Heat-bath dynamics of sequences of 4 letters with forbidden neighbours

Each site of an infinite chain holds one of a, b, c, d. There may be no string ad, bb, cc, da or dd. All allowed configurations have equal weight. At rate 1 each site is redrawn given all the others. Bound the generator's gap Δ in equilibrium.

All bounds are rounded outwards (lower ones down, upper ones up). The percentage width comes from the printed bounds, as does the percentage after “at least”, which is rounded down.

Minus the generator is H = Σhᵢ, with projectors hᵢ = 1 − (conditional average over site i). In each context, with a dot for that site, the odds of a:b:c:d are
1:1:1:0 in a·a
1:0:1:0 in a·b b·a
1:1:0:0 in a·c c·a
0:1:1:0 in a·d d·a d·d
1:0:1:1 in b·b
1:0:0:1 in b·c c·b
1:1:0:1 in c·c
Elsewhere its value is forced.
The moves connect all fillings of 3 or more sites, so only constants are invariant.

Path coupling gives Δ ≥ κ if a one-site difference between two copies always heals faster, by κ, than it spreads. The same update rule extends to forbidden configurations, so the copies may pass through those. The difference heals at rate 1, and spreads at the total variation by which it shifts a neighbour's law. When the site beyond is a, b, c, d, that is:
difference | either side | worst total
a/b | 1/3, 1/3, 1/2, 1/2 | 1
a/c | 1/3, 1/2, 1/3, 1/2 | 1
a/d | 1/3, 1/2, 1/2, 0 | 1
b/c | 1/2, 1/3, 1/3, 1 | 2
b/d | 1/2, 2/3, 1, 1/2 | 2
c/d | 1/2, 1, 2/3, 1/2 | 2
So κ = 1 − 2 = −1, which fails.

H² is H plus anticommutators, and only nearby ones can be negative. They obey {hᵢ,hⱼ} ≥ −c(hᵢ + hⱼ), with c the largest canonical correlation below 1 between the two sites, given the rest. The leading cases, one for each nonzero value:
context | joint weights | c²
a··a | [[1,1,1,0], [1,0,1,0], [1,1,0,0], [0,0,0,0]] | (36x − 1)(4x − 1) = 0, x = 1/4
a··d | [[0,1,1,0], [0,0,1,0], [0,1,0,0], [0,0,0,0]] | 1/2
b··b | [[1,0,1,0], [0,0,0,0], [1,0,0,1], [0,0,1,0]] | 16x² − 12x + 1 = 0, x = (3 + √5)/8
b··d | [[0,1,1,0], [0,0,0,0], [0,1,0,0], [0,1,1,0]] | 1/6
So c ≤ 0.81: H² ≥ (1 − 2c)H has coefficient −0.62 and fails.

The transfer matrix on a, b, c, d is [[1,1,1,0], [1,0,1,1], [1,1,0,1], [0,1,1,0]]. From (x + 1)(x³ − 2x² − 3x + 2) = 0 its top eigenvalue is 2.814, with eigenvector (1, 0.9068, 0.9068, 0.6446). Unrounded, these give P(aa) = 0.116, P(ab) = 0.105, P(ac) = 0.105, P(ba) = 0.105, P(bc) = 0.096, P(bd) = 0.068, P(ca) = 0.105, P(cb) = 0.096, P(cd) = 0.068, P(db) = 0.068, P(dc) = 0.068.

Upper bounds. A test function Σₓe^(ikx)uₓ gives Δ ≤ f/S, its Dirichlet form over its variance, per site. Below, [w] is 1 where the string w occurs and 0 elsewhere. For u = [b] − [d] at k = π, f sums probability × rate × |change|² over one direction of each move that contributes: a(b→a)a 0.04128 × 1/3 × 1; a(b→a)c 0.03743 × 1/2 × 1; a(c→b)a 0.04128 × 1/3 × 1; a(c→b)d 0.02661 × 1/2 × 1; b(d→a)b 0.03394 × 1/3 × 1; b(d→a)c 0.03394 × 1/2 × 1; b(d→c)b 0.03394 × 1/3 × 1; c(b→a)a 0.03743 × 1/2 × 1; c(b→a)c 0.03394 × 1/3 × 1; c(d→a)b 0.03394 × 1/2 × 1; c(d→a)c 0.03394 × 1/3 × 1; c(d→b)c 0.03394 × 1/3 × 4; d(c→b)a 0.02661 × 1/2 × 1; d(c→b)d 0.01715 × 1/2 × 1. S is the Fourier sum of the covariances at all distances, and both come from unrounded values. The best few distinct bounds from each length of string, with k the best multiple of π/2 or π/3 for each u:
u | mean | covariance at distance 0, 1, … | k | S | f | Δ ≤
[b] | 0.269 | 0.197, −0.0722, 0.0296 | π | 0.441 | 0.123 | 0.279
[d] | 0.136 | 0.117, −0.0184, 0.0159 | π | 0.2106 | 0.07920 | 0.377
[b] − [c] | 0 | 0.537, −0.191, 0.0679 | π | 1.13 | 0.343 | 0.304
[b] − [d] | 0.133 | 0.387, −0.153, 0.0702 | π | 0.9484 | 0.2246 | 0.237
[bc] | 0.0955 | 0.0864, −0.00912, 0.00294 | π | 0.1111 | 0.08269 | 0.745
[bd] | 0.0679 | 0.0633, −0.00461, 0.00397 | π | 0.08661 | 0.06148 | 0.710
Optimizing u on 2, 3, 4, 5 sites (7, 20, 56, 158 parameters, 0.1 s) gives Δ ≤ 0.189, 0.1730, 0.1708, 0.1702 at k = π.

Lower bounds. Let εₘ be the least nonzero level of m consecutive terms with the worst fixed boundary. Terms more than 1 apart commute, so their products are ≥ 0, and ‖h‖ ≤ 1. Squaring the block and adding its translates, as Knabe did, then gives Δ ≥ (mεₘ − 1)/(m − 1), which no length below makes positive. Gosset and Mozgunov's weights j(m + 1 − j) on the terms give (35/32)(ε₅ − 1/7) at m = 5. A semidefinite program also finds a γ for which H² − γH splits into positive m-term pieces and positive distant products, so Δ ≥ γ.
m | largest matrix | εₘ ≥ | that boundary | Gosset–Mozgunov | unknowns in the program | γ | seconds
2 | 7 | 0.1909 | b…b | none | 18 | fails (≈ −0.26) | 0.03
3 | 21 | 0.1502 | b…d | none | 207 | 0.125 | 0.1
4 | 57 | 0.1277 | d…d | none | 1847 | 0.1635 | 2
5 | 163 | 0.1828 | b…d | 0.0436 | – | not run | 0.1

So 0.1635 ≤ Δ ≤ 0.1702, a width of 3.9% of the upper bound. The level ε₅ exceeds Δ by at least 7.4%.